The mixture A₂₀B₂₀ in a one-dimensional trap, with contact forces

20 bosons A of mass 1 and 20 bosons B of mass 2 move in ℝ, each with p²/2m + ½mx² (ħ = ω = 1). A pair at distance r has V = 0.1δ(r) for AA, V = −0.2δ(r) for AB and V = 0.2δ(r) for BB. E is the ground-state energy.

Bounds, including those on the pairs' levels, are rounded outwards (lower ones down, upper ones up). The gap and percentages come from the printed numbers.

The total mass is 20 + 40 = 60. Post's identity makes H − 1/2 a sum of pair terms ½wp² + ½kr² + V, with k = mm′/60 and w = (m + m′)²/(60mm′). For gδ(r) the lowest level is η√(wk), where 2Γ(¾ − η/2)/Γ(¼ − η/2) = −γ and γ = g/(w³k)^¼.
pair | number | k | w | √(wk) | γ | η | level ≥
AA | 190 | 1/60 | 1/15 | 0.03333 | 2.121 | 1.0999 | 0.0366
AB | 400 | 1/30 | 3/40 | 0.05000 | −3.26599 | −5.3102 | −0.2656
BB | 190 | 1/15 | 1/15 | 0.06667 | 3.000 | 1.1888 | 0.0792
So E ≥ 0.5 + 190 × 0.0366 − 400 × 0.2656 + 190 × 0.0792 = −83.7380.

The internal kinetic energy of A₂₀ and B₂₀ can be reshared, since any normalized mix of pᵢ − P/N, pⱼ − P′/N′ and two species' relative momentum is conjugate to r, with P and P′ their total momenta. A share s from N bosons of total mass M gives like pairs w = 4s/M, and n unlike pairs √w = Σ√(s(N − 1)²/Mn) + √((M + M′)²/60MM′n). A gives 0.034 (was 1/3) to AA and 0.966 (was 2/3) to AB; B gives 0.878 (was 1/3) to AB and 0.122 (was 2/3) to BB (60 ms to optimize).
pair | w, rounded down | √(wk) | γ | η | level ≥
AA | 0.034 × 1/5 ≥ 0.0068000 | 0.01065 | 11.75 | 1.4074 | 0.0149
AB | [√(0.966 × 361/8000) + √(0.878 × 361/16000) + √(3/16000)]² ≥ 0.13193 | 0.06631 | −2.13822 | −2.2348 | −0.1482
BB | 0.122 × 1/10 ≥ 0.012200 | 0.02852 | 10.72 | 1.3989 | 0.0398
Now E ≥ 0.5 + 190 × 0.0149 − 400 × 0.1482 + 190 × 0.0398 = −48.3870.

From above take exp(−½Σar²), with a = 0.0003 for AA, 0.091 for AB and 0.007 for BB. A pair has ⟨r²⟩ = (1/2)R and ⟨δ⟩ = 1/√(πR), where R is its resistance in a network of conductances a. Modes within A have stiffness 20 × 0.0003 + 20 × 0.091 = 1.826 and within B have stiffness 20 × 0.091 + 20 × 0.007 = 1.96. Energies are rounded up.
pair | R | (1/4)a(1/m + 1/m′) | (1/4)kR | ⟨V⟩ | all such pairs
AA | 2/1.826 ≈ 1.095 | 0.0002 | 0.0046 | 0.0540 | 11.1720
AB | (19/20)/1.826 + (19/20)/1.96 + 1/36.40 ≈ 1.0324 | 0.0342 | 0.0087 | −0.1110 | −27.2400
BB | 2/1.96 ≈ 1.0204 | 0.0018 | 0.0171 | 0.1118 | 24.8330
With the centre of mass, E ≤ 9.2650.

So −48.3870 ≤ E ≤ 9.2650. The gap 57.6520 is 76% of the trial state's Σ|⟨V⟩| = 75.9, and resharing closed 38% of Post's. Gaussians of the unrounded widths overshoot the reshared levels by totals of 8.5979 for AA, 31.1386 for AB and 17.4969 for BB, leaving 0.4186 for the trial state's extra kinetic energy and rounding. Attraction wins, as E is below the free 20.

Changing only AB gives:
V for AB | A's share to AB | Post | reshared | upper
0.2δ(r) | 0.72 | 46.662 | 46.705 | 70.417
−0.1δ(r) | 0.88 | −2.578 | 2.288 | 28.602
−0.4δ(r) | 0.996 | −404.058 | −223.121 | −56.553